Stability against breakup of charges (−2, −1, +3, +1, −1) of masses (10, 1.5, 1, 1, 1)

Five point charges move in continuous three-dimensional space, with H = Σ pᵢ²/2mᵢ + Σᵢ<ⱼ qᵢqⱼ/rᵢⱼ and ħ = 1. Particles 1 to 5 have charges −2, −1, +3, +1, −1 and masses 10, 1.5, 1, 1, 1. E is the bottom of the spectrum, at zero total momentum. Labels such as 13 name groups of particles. Is there a bound state, and by how much?

All bounds are rounded outwards (lower ones down, upper ones up). Percentages come from the printed numbers and, except the first trial function's, are rounded down.

By the HVZ theorem the continuum starts at the lowest breakup into two fragments. A trial energy proves binding only against lower bounds on those. A fragment with no attraction counts as 0, and a pair with attraction −g/r and ν = 1/mᵢ + 1/mⱼ has −g²/(2ν). Triples are bounded below by a verified local energy (Barta) or by their pairs, and quadruples by a splitting into triples. Upper bounds come from Gaussians or from their own breakups. Rounded outwards:
13: g = 6, ν = 1.1, energy [−16.363637, −16.363636]
14: g = 2, ν = 1.1, energy [−1.818182, −1.818181]
23: g = 3, ν = 5/3, energy −2.7
24: g = 1, ν = 5/3, energy −0.3
35: g = 3, ν = 2, energy −2.25
45: g = 1, ν = 2, energy −0.25
123: [−17.009600, −16.969809], at least 3.7% below its pair 13
124: [−1.820720, −1.818181], not shown to be below its pair 14
134: [−16.395040, −16.363636], not shown to be below its pair 13
135: [−16.837280, −16.799634], at least 2.6% below its pair 13
145: [−1.820660, −1.818181], not shown to be below its pair 14
234: [−2.703240, −2.700000], not shown to be below its pair 23
235: [−4.159860, −4.153701], at least 53% below its pair 23
245: [−0.301643, −0.300221], at least 0.073% below its pair 24
345: [−2.253240, −2.250000], not shown to be below its pair 35
1234: [−17.056826, −16.969830]
1235: [−17.070991, −16.969809]
1245: [−1.821371, −1.818181]
1345: [−16.869403, −16.799657]
2345: [−4.176486, −4.153701]

The breakups are:
fragments | their charges | energy
123 + 45 | 0, 0 | [−17.259600, −17.219809]
135 + 24 | 0, 0 | [−17.137280, −17.099634]
1234 + 5 | +1, −1 | [−17.056826, −16.969830]
1235 + 4 | −1, +1 | [−17.070991, −16.969809]
1345 + 2 | +1, −1 | [−16.869403, −16.799657]
245 + 13 | −1, +1 | [−16.665280, −16.663857]
134 + 25 | +2, −2 | [−16.395040, −16.363636]
235 + 14 | +1, −1 | [−5.978042, −5.971882]
145 + 23 | −2, +2 | [−4.520660, −4.518181]
2345 + 1 | +2, −2 | [−4.176486, −4.153701]
124 + 35 | −2, +2 | [−4.070720, −4.068181]
234 + 15 | +3, −3 | [−2.703240, −2.700000]
345 + 12 | +3, −3 | [−2.253240, −2.250000]
1245 + 3 | −3, +3 | [−1.821371, −1.818181]
125 + 34 | −4, +4 | 0
The lowest is 123 + 45.

A first trial function is exp(−Σ aᵢⱼrᵢⱼ²), with a₁₃ = 8.4, a₁₄ = 0.0063, a₂₃ = 0.11, a₂₄ = 0.0019, a₃₅ = 0.0043, a₄₅ = 0.068 and the rest zero. Its kinetic energy is (3/2)Σaν ≈ (3/2)(8.4 × 1.1 + 0.0063 × 1.1 + 0.11 × 5/3 + 0.0019 × 5/3 + 0.0043 × 2 + 0.068 × 2) ≈ 14.37. Each ⟨1/r⟩ is √(8/(πΩ)), where Ω is the pair's resistance in a network of conductances aᵢⱼ: Ω₁₂ = 9.077, Ω₁₃ = 0.1190, Ω₁₄ = 81.91, Ω₁₅ = 86.30, Ω₂₃ = 8.960, Ω₂₄ = 88.10, Ω₂₅ = 92.64, Ω₃₄ = 81.92, Ω₃₅ = 86.30, Ω₄₅ = 14.12. The potential energy is 2 × 0.5297 − 6 × 4.626 − 2 × 0.1763 + 2 × 0.1718 − 3 × 0.5331 − 0.1700 + 0.1658 + 3 × 0.1763 − 3 × 0.1718 − 0.4247 ≈ −28.72. The total, about −14.35, is 17% short of −17.259600.

Sums of such Gaussians, with every aᵢⱼ locally optimized as a random search adds terms, under a growing cap on their widths, give in ball arithmetic the upper bounds U. Margins are relative, and rounded down.
Gaussians | U | margin below −17.259600 | below −17.219809 (no proof) | seconds
1 | −14.6062 | −15.4% | −15.2% | 0.09
4 | −17.0531 | −1.20% | −0.969% | 0.4
12 | −17.1816 | −0.452% | −0.222% | 1.2
35 | −17.215886 | −0.254% | −0.0228% | 2.2
100 | −17.219725 | −0.232% | −4.88×10⁻⁴% | 5.0
300 | −17.219892 | −0.231% | 4.82×10⁻⁴% | 30

The best U is 8.3×10⁻⁵ below the fragments' own upper bound, but two upper bounds prove nothing. Binding stays unproved until 123 + 45 can be shown to lie above −17.219892. A separate splitting of H into triples gives E ≥ −17.633, so the binding energy is at most 0.414.

In the last trial state (⟨1/r⟩ is rounded so as to raise the energy, and ⟨r⟩ is uncertified):
pairs | qᵢqⱼ | ⟨1/r⟩ | ⟨r⟩ | ⟨r⟩ of the pair alone
12 | +2 | 1.1247 | 1.26 | –
13 | −6 | 5.4551 | 0.275 | 0.275
14 | −2 | 0.0067071 | 190 | 0.825
15 | +2 | 0.0067075 | 190 | –
23 | −3 | 1.1527 | 1.27 | 0.833
24 | −1 | 0.0067071 | 190 | 2.50
25 | +1 | 0.0067073 | 190 | –
34 | +3 | 0.0067072 | 190 | –
35 | −3 | 0.0067074 | 190 | 1.00
45 | −1 | 0.50000 | 3.00 | 3.00